Pair creation of bosons on the complete bipartite graph of 2 + 3 sites

The a are boson annihilation operators. Enclose the lowest eigenvalue E₀ of
  (a) H = 7a₁†a₁ + 7a₂†a₂ + 7a₃†a₃ + 7a₄†a₄ + 7a₅†a₅ + (a₁a₃ + a₁a₄ + a₁a₅ + a₂a₃ + a₂a₄ + a₂a₅ + h.c.)
  (b) H = 10a₁†a₁ + 10a₂†a₂ + 11a₃†a₃ + 11a₄†a₄ + 10a₅†a₅ + (4a₁a₃ + 3a₁a₄ + 2a₁a₅ + 3a₂a₃ + 4a₂a₄ + 2a₂a₅ + h.c.)

Bounds are rounded outwards (lower ones down, upper ones up). Percentages come from the rounded numbers as printed.

(a) Write |A|² for A†A, and share each pair term between the squares of its two sites:
  |12a₁ + a₃† + a₄† + a₅†|² = 3 + 144a₁†a₁ + a₃†a₃ + a₄†a₄ + a₅†a₅ + (12a₁a₃ + 12a₁a₄ + 12a₁a₅ + a₄†a₃ + a₅†a₃ + a₅†a₄ + h.c.)
  |12a₂ + a₃† + a₄† + a₅†|² = 3 + 144a₂†a₂ + a₃†a₃ + a₄†a₄ + a₅†a₅ + (12a₂a₃ + 12a₂a₄ + 12a₂a₅ + a₄†a₃ + a₅†a₃ + a₅†a₄ + h.c.)
  |a₁† + a₂† + 12a₃|² = 2 + a₁†a₁ + a₂†a₂ + 144a₃†a₃ + (a₂†a₁ + 12a₁a₃ + 12a₂a₃ + h.c.)
  |a₁† + a₂† + 12a₄|² = 2 + a₁†a₁ + a₂†a₂ + 144a₄†a₄ + (a₂†a₁ + 12a₁a₄ + 12a₂a₄ + h.c.)
  |a₁† + a₂† + 12a₅|² = 2 + a₁†a₁ + a₂†a₂ + 144a₅†a₅ + (a₂†a₁ + 12a₁a₅ + 12a₂a₅ + h.c.)
Subtracting these from H with weights 1/24, 1/24, 1/24, 1/24, 1/24 leaves R, where
  24R = −12 + 21a₁†a₁ + 21a₂†a₂ + 22a₃†a₃ + 22a₄†a₄ + 22a₅†a₅ − (3a₂†a₁ + 2a₄†a₃ + 2a₅†a₃ + 2a₅†a₄ + h.c.).
Its quadratic part is diagonally dominant, hence nonnegative, so E₀ ≥ −1/2 = −0.5.

For an upper bound, take (14 − a₁†a₃† − a₁†a₄† − a₁†a₅† − a₂†a₃† − a₂†a₄† − a₂†a₅†)|0⟩. With amplitudes v₀ and vᵢⱼ, pair couplings g and frequencies ω, the energy is 2v₀Σ gᵢⱼvᵢⱼ + Σ (ωᵢ + ωⱼ)vᵢⱼ² over the squared norm. So ⟨H⟩ = [28·(−6) + 14 + 14 + 14 + 14 + 14 + 14]/202 = −42/101 ≤ −0.4158.

Hence −0.5 ≤ E₀ ≤ −0.4158, a gap of 20% of the trial energy's depth below the vacuum (at 0). Numerically (uncertified) E₀ ≈ −0.4426, so the lower bound has 68% of the slack.

(b) Take
  |16a₁ + 4a₃† + 3a₄† + 2a₅†|² = 29 + 256a₁†a₁ + 16a₃†a₃ + 9a₄†a₄ + 4a₅†a₅ + (64a₁a₃ + 48a₁a₄ + 32a₁a₅ + 12a₄†a₃ + 8a₅†a₃ + 6a₅†a₄ + h.c.)
  |16a₂ + 3a₃† + 4a₄† + 2a₅†|² = 29 + 256a₂†a₂ + 9a₃†a₃ + 16a₄†a₄ + 4a₅†a₅ + (48a₂a₃ + 64a₂a₄ + 32a₂a₅ + 12a₄†a₃ + 6a₅†a₃ + 8a₅†a₄ + h.c.)
  |4a₁† + 3a₂† + 18a₃|² = 25 + 16a₁†a₁ + 9a₂†a₂ + 324a₃†a₃ + (12a₂†a₁ + 72a₁a₃ + 54a₂a₃ + h.c.)
  |3a₁† + 4a₂† + 18a₄|² = 25 + 9a₁†a₁ + 16a₂†a₂ + 324a₄†a₄ + (12a₂†a₁ + 54a₁a₄ + 72a₂a₄ + h.c.)
  |a₁† + a₂† + 8a₅|² = 2 + a₁†a₁ + a₂†a₂ + 64a₅†a₅ + (a₂†a₁ + 8a₁a₅ + 8a₂a₅ + h.c.)
Subtracting these from H with weights 1/32, 1/32, 1/36, 1/36, 1/8 leaves R, where
  288R = −994 + 340a₁†a₁ + 340a₂†a₂ + 351a₃†a₃ + 351a₄†a₄ + 504a₅†a₅ − (228a₂†a₁ + 216a₄†a₃ + 126a₅†a₃ + 126a₅†a₄ + h.c.).
Its quadratic part is diagonally dominant, hence nonnegative, so E₀ ≥ −497/144 ≥ −3.4514.

For an upper bound, take (16 − 3a₁†a₃† − 2a₁†a₄† − a₁†a₅† − 2a₂†a₃† − 3a₂†a₄† − a₂†a₅†)|0⟩. So ⟨H⟩ = [32·(−40) + 21·9 + 21·4 + 20 + 21·4 + 21·9 + 20]/284 = −347/142 ≤ −2.4436.

Hence −3.4514 ≤ E₀ ≤ −2.4436, a gap of 41% of the trial energy's depth below the vacuum (at 0). Numerically E₀ ≈ −3.2832, so the upper bound has 83% of the slack.